An organic radical with 19 nuclei, in a field

An electron spin 1/2 has H = 200 Sᶻ + Σ A S·I (model values, MHz) with 1 × ¹³C (I = 1/2, A = 30), 3 × ¹H (I = 1/2, A = 4), 2 × ¹H (I = 1/2, A = 3), 9 × ¹H (I = 1/2, A = −1) and 4 × ¹H (I = 1/2, A = −24). Bound the lowest energy E at M = Sᶻ + Σ Iᶻ = −6, 0 and 7.

Bounds are rounded outwards (lower ones down, upper ones up), and the pieces' minima and the coefficients in Hψ/ψ are rounded down. Gains and percentages come from the printed bounds.

A star of bonds has no sign problem, so by Perron–Frobenius each group's total spin K is maximal in the lowest state, K = (1/2, 3/2, 1, 9/2, 2). Give each a piece A S·K + βSᶻ − μm, with m = Sᶻ + Kᶻ. These sum to H − μM if Σβ = 200 + 4μ, and then E ≥ μM + the sum of their minima. Their lower Breit–Rabi levels are −A/4 − μm − ½√(A²(K+½)² + 2Aβm + β²), or AK/2 ± β/2 − μm in the stretched states m = ±(K+½). With μ = 0, β = (151, 30, 19, 0, 0) gives E ≥ −84.476 − 18.350 − 11.218 − 2.250 − 24.000 = −140.294 at every M.

Barta's bound is E ≥ min Hψ/ψ for any ψ > 0, with the off-diagonal elements made negative. View a group as 2K qubits with n up, and take ψ = Π zⁿ. To the diagonal energy, flip-flops add −Σ|A|z(2K − n)/2 with the electron up, and −Σ|A|n/(2z) with it down.

M = −6. The basis state Sᶻ = −1/2, Kᶻ = (1/2, 3/2, −1, −9/2, −2) gives E ≤ −(200 + 30×1/2 + 4×3/2 − 3×1 + 1×9/2 + 24×2)/2 = −135.25. With μ = −1.86 the minima are:
  A = 30, β = 156.3, at m = 0: −7.5 − ½√(30² + 156.3²) ≥ −87.077
  A = 4, β = 36.3, at m = 1: −1 + 1.86 − ½√(8² + 290.4 + 36.3²) ≥ −19.586
  A = 3, β = 13.66, at m = −3/2 (stretched): 1.5 − 6.83 − 2.79 ≥ −8.120
  A = −1, β = −5.4, at m = −5 (stretched): −2.25 + 2.7 − 9.3 ≥ −8.850
  A = −24, β = −8.3, at m = −5/2 (stretched): −24 + 4.15 − 4.65 ≥ −24.500
So E ≥ −87.077 − 19.586 − 8.120 − 8.850 − 24.500 + 11.16 = −136.973. With z = (9.5, 9.33, 2.1, 0.184, 0.844), Hψ/ψ is at least:
  electron up, Σn = 3: −131.87 + 157.5n₁ + 20.66n₂ + 4.65n₃ − 0.408n₄ − 1.872n₅, least at (0, 0, 0, 0, 3): −137.486
  electron down, Σn = 4: −114.25 − 16.579n₁ − 2.215n₂ − 2.215n₃ − 2.218n₄ − 2.219n₅, least at (1, 0, 0, 0, 3): −137.486
So E ≥ −137.486 by Barta. Diagonalizing 78 states certifies [−136.26177, −136.26176], with ⟨Kᶻ⟩ ≈ (0.49, 1.49, −0.99, −4.50, −2.00).

M = 0. The basis state Sᶻ = −1/2, Kᶻ = (1/2, 3/2, 1, −1/2, −2) gives E ≤ −(200 + 30×1/2 + 4×3/2 + 3×1 + 1×1/2 + 24×2)/2 = −136.25. With μ = 0.46 the minima are:
  A = 30, β = 134, at m = 0: −7.5 − ½√(30² + 134²) ≥ −76.159
  A = 4, β = 27.14, at m = 1: −1 − 0.46 − ½√(8² + 217.12 + 27.14²) ≥ −17.411
  A = 3, β = 17.4, at m = 1/2: −0.75 − 0.23 − ½√(4.5² + 52.2 + 17.4²) ≥ −10.666
  A = −1, β = 20.9, at m = −1: 0.25 + 0.46 − ½√(5² + 41.8 + 20.9²) ≥ −10.511
  A = −24, β = 2.4, at m = −5/2 (stretched): −24 − 1.2 + 1.15 ≥ −24.050
So E ≥ −76.159 − 17.411 − 10.666 − 10.511 − 24.050 = −138.797. With z = (7.82, 7.82, 7.82, 7.82, 1.04), Hψ/ψ is at least:
  electron up, Σn = 9: −158.54 + 132.3n₁ + 17.64n₂ + 13.23n₃ + 3.41n₄ + 0.48n₅, least at (0, 0, 0, 5, 4): −139.57
  electron down, Σn = 10: −114.25 − 16.919n₁ − 2.256n₂ − 1.692n₃ + 0.436n₄ + 0.461n₅, least at (1, 3, 2, 4, 0): −139.577
So E ≥ −139.577 by Barta. Diagonalizing 238 states certifies [−137.29815, −137.29814], with ⟨Kᶻ⟩ ≈ (0.49, 1.50, 1.00, −0.50, −2.00).

M = 7. The basis state Sᶻ = −1/2, Kᶻ = (1/2, 3/2, 1, 9/2, 0) gives E ≤ −(200 + 30×1/2 + 4×3/2 + 3×1 − 1×9/2)/2 = −109.75. With μ = 11 the minima are:
  A = 30, β = 72, at m = 0: −7.5 − ½√(30² + 72²) ≥ −46.500
  A = 4, β = 12.6, at m = 1: −1 − 11 − ½√(8² + 100.8 + 12.6²) ≥ −20.994
  A = 3, β = 8.8, at m = 1/2: −0.75 − 5.5 − ½√(4.5² + 26.4 + 8.8²) ≥ −11.820
  A = −1, β = 15.3, at m = 5 (stretched): −2.25 + 7.65 − 55 ≥ −49.600
  A = −24, β = 135.3, at m = −1/2: 6 + 5.5 − ½√(60² + 3247.2 + 135.3²) ≥ −67.799
So E ≥ −46.500 − 20.994 − 11.820 − 49.600 − 67.799 + 77 = −119.713. With z = (5.27, 26.2, 35.3, 110, 5.54), Hψ/ψ is at least:
  electron up, Σn = 16: −988.82 + 94.05n₁ + 54.4n₂ + 54.45n₃ + 54.5n₄ + 54.48n₅, least at (0, 3, 2, 7, 4): −117.3
  electron down, Σn = 17: −114.25 − 17.847n₁ − 2.077n₂ − 1.543n₃ + 0.495n₄ + 9.833n₅, least at (1, 3, 2, 9, 2): −117.293
So E ≥ −117.3 by Barta. Diagonalizing 43 states certifies [−114.7479, −114.7478], with ⟨Kᶻ⟩ ≈ (0.49, 1.50, 1.00, 4.50, −0.01).

Each bound's distance from the upper end of E's enclosure, relative to that end's gain below the basis state. The last two bounds optimize a log ψ that is quadratic in the n's:
M | gain | pieces | Barta | quadratic, lower | quadratic, upper
−6 | 1.01176 | 70% | 121% | −136.2687 (0.69%) | −136.26170 (<0.01%)
0 | 1.04814 | 143% | 217% | −137.41 (11%) | −137.29801 (0.012%)
7 | 4.9978 | 99.3% | 51% | −114.87 (2.4%) | −114.7476 (<0.01%)